Landau levels with both Rashba and Dresselhaus coupling

An electron in the continuum plane has H = ½π² + 0.2(σ_xπ_y − σ_yπ_x) + ½(σ_xπ_x − σ_yπ_y) + 0.25σ_z, with π = p + 0.25(−y, x) for a field B = 0.5, Pauli matrices σ and ħ = m = e = 1. With n the Landau index, the parity (−1)ⁿσ_z is conserved. Enclose E, the lowest Landau level of parity +1.

Bounds, including intermediate ones, are rounded outwards (lower ones down, upper ones up). Relative gaps come from the printed numbers.

The state (n, σ_z) has energy ½(n + ½) + 0.25σ_z. The Rashba term joins (n, ↑) to (n + 1, ↓), with the squared element 2·0.5·0.2²(n + 1) = 0.04(n + 1). The Dresselhaus term joins (n, ↓) to (n + 1, ↑), with 0.25(n + 1). The sector is a chain with energies aᵢ and bonds bᵢ from i to i + 1:
i | n, spin | aᵢ | bᵢ²
0 | 0, ↑ | 0.5 | 0.04
1 | 1, ↓ | 0.5 | 0.5
2 | 2, ↑ | 1.5 | 0.12
3 | 3, ↓ | 1.5 | 1
4 | 4, ↑ | 2.5 | 0.2
5 | 5, ↓ | 2.5 | 1.5
6 | 6, ↑ | 3.5 | 0.28
7 | 7, ↓ | 3.5 | 2
8 | 8, ↑ | 4.5 | 0.36
9 | 9, ↓ | 4.5 | 2.5

Completing the square on the lowering operator leaves 0.25 + 0.25 − 0.08 = 0.42 for ↑ and 0.25 − 0.25 − 0.5 = −0.5 for ↓, so H ≥ −0.5.

Cutting the chain gives upper bounds. For lower bounds, Cauchy–Schwarz trades each bond b of the tail for shifts −w and −b²/w of its two sites. If the tail then stays above ε, there are at most as many levels below ε as negative pivots dᵢ = aᵢ − ε − bᵢ²/dᵢ₊₁.

Keep 4 sites, with w alternating between 0.5 and 0.11 from b₃ on. Site 4 becomes 2.5 − 0.11 − 1/0.5 ≥ 0.3900, and site 5 becomes 2.5 − 0.5 − 0.2/0.11 ≥ 0.1818. Every two sites these rise by 0 and 0.27. At ε = 0.0390:
  d₃ = 1.461 − 0.5 ≈ 0.961
  d₂ = 1.461 − 0.12/0.961 ≈ 1.33613007
  d₁ = 0.461 − 0.5/1.33613007 ≈ 0.08678494
  d₀ = 0.461 − 0.04/0.08678494 ≈ 0.000091
With no negative pivots, E ≥ 0.0390. The plain cut at ε = 0.0469 has
  d₃ = 1.4531
  d₂ = 1.4531 − 0.12/1.4531 ≈ 1.37051793
  d₁ = 0.4531 − 0.5/1.37051793 ≈ 0.08827442
  d₀ = 0.4531 − 0.04/0.08827442 ≈ −0.000032
With one negative pivot, E ≤ 0.0469.

Keep 8 sites, with w alternating between 0.5 and 0.091 from b₇ on. Site 8 becomes 4.5 − 0.091 − 2/0.5 ≥ 0.40900000, and site 9 becomes 4.5 − 0.5 − 0.36/0.091 ≥ 0.04395604. Every two sites these rise by 0 and 0.12. At ε = 0.04071788:
  d₇ = 3.45928212 − 0.5 ≈ 2.959282
  d₆ = 3.45928212 − 0.28/2.959282 ≈ 3.3646646
  d₅ = 2.45928212 − 1.5/3.3646646 ≈ 2.0134725
  d₄ = 2.45928212 − 0.2/2.0134725 ≈ 2.35995124
  d₃ = 1.45928212 − 1/2.35995124 ≈ 1.03554455
  d₂ = 1.45928212 − 0.12/1.03554455 ≈ 1.34340106
  d₁ = 0.45928212 − 0.5/1.34340106 ≈ 0.087092448
  d₀ = 0.45928212 − 0.04/0.087092448 ≈ 0.000000048
With no negative pivots, E ≥ 0.04071788. The plain cut at ε = 0.04071822 has
  d₇ = 3.45928178
  d₆ = 3.45928178 − 0.28/3.459282 ≈ 3.3783401
  d₅ = 2.45928178 − 1.5/3.3783401 ≈ 2.01527675
  d₄ = 2.45928178 − 0.2/2.01527675 ≈ 2.360039827
  d₃ = 1.45928178 − 1/2.360039827 ≈ 1.035560117
  d₂ = 1.45928178 − 0.12/1.035560117 ≈ 1.3434024621
  d₁ = 0.45928178 − 0.5/1.3434024621 ≈ 0.0870924964
  d₀ = 0.45928178 − 0.04/0.0870924964 ≈ −0.000000037
With one negative pivot, E ≤ 0.04071822.

In exact arithmetic, with gaps relative to the cyclotron energy 0.5:
sites | first w | lower | upper | relative gap | seconds
1 | 0.58 | −0.09 | 0.51 | 1.2 | 0.02
2 | 0.5 | −0.08 | 0.31 | 0.78 | 0.03
3 | 0.13 | 0.038 | 0.062 | 0.048 | 0.03
4 | 0.5 | 0.0390 | 0.0469 | 0.016 | 0.03
5 | 0.11 | 0.04067 | 0.04107 | 8.0e-4 | 0.03
6 | 0.5 | 0.040707 | 0.040784 | 1.5e-4 | 0.03
8 | 0.5 | 0.04071788 | 0.04071822 | 6.8e-7 | 0.03
10 | 0.5 | 0.04071791814 | 0.04071791895 | 1.6e-9 | 0.04

The eigenstate's weights on sites 0 to 7 are about 0.12612, 0.66509, 0.18426, 0.02062, 0.00370, 1.8e-4, 2.4e-5 and 7.5e-7 (uncertified). They give ⟨σ_z⟩ ≈ −0.372.

The first three levels of each parity:
parity | level | lower | upper
+1 | 1 | 0.04071 | 0.04072
+1 | 2 | 0.54890 | 0.54891
+1 | 3 | 0.80571 | 0.80572
−1 | 1 | −0.22136 | −0.22135
−1 | 2 | 0.41218 | 0.41219
−1 | 3 | 1.14107 | 1.14108
The ground level has parity −1, and the first gap lies between 0.26206 and 0.26208, against 0.5 without spin–orbit coupling.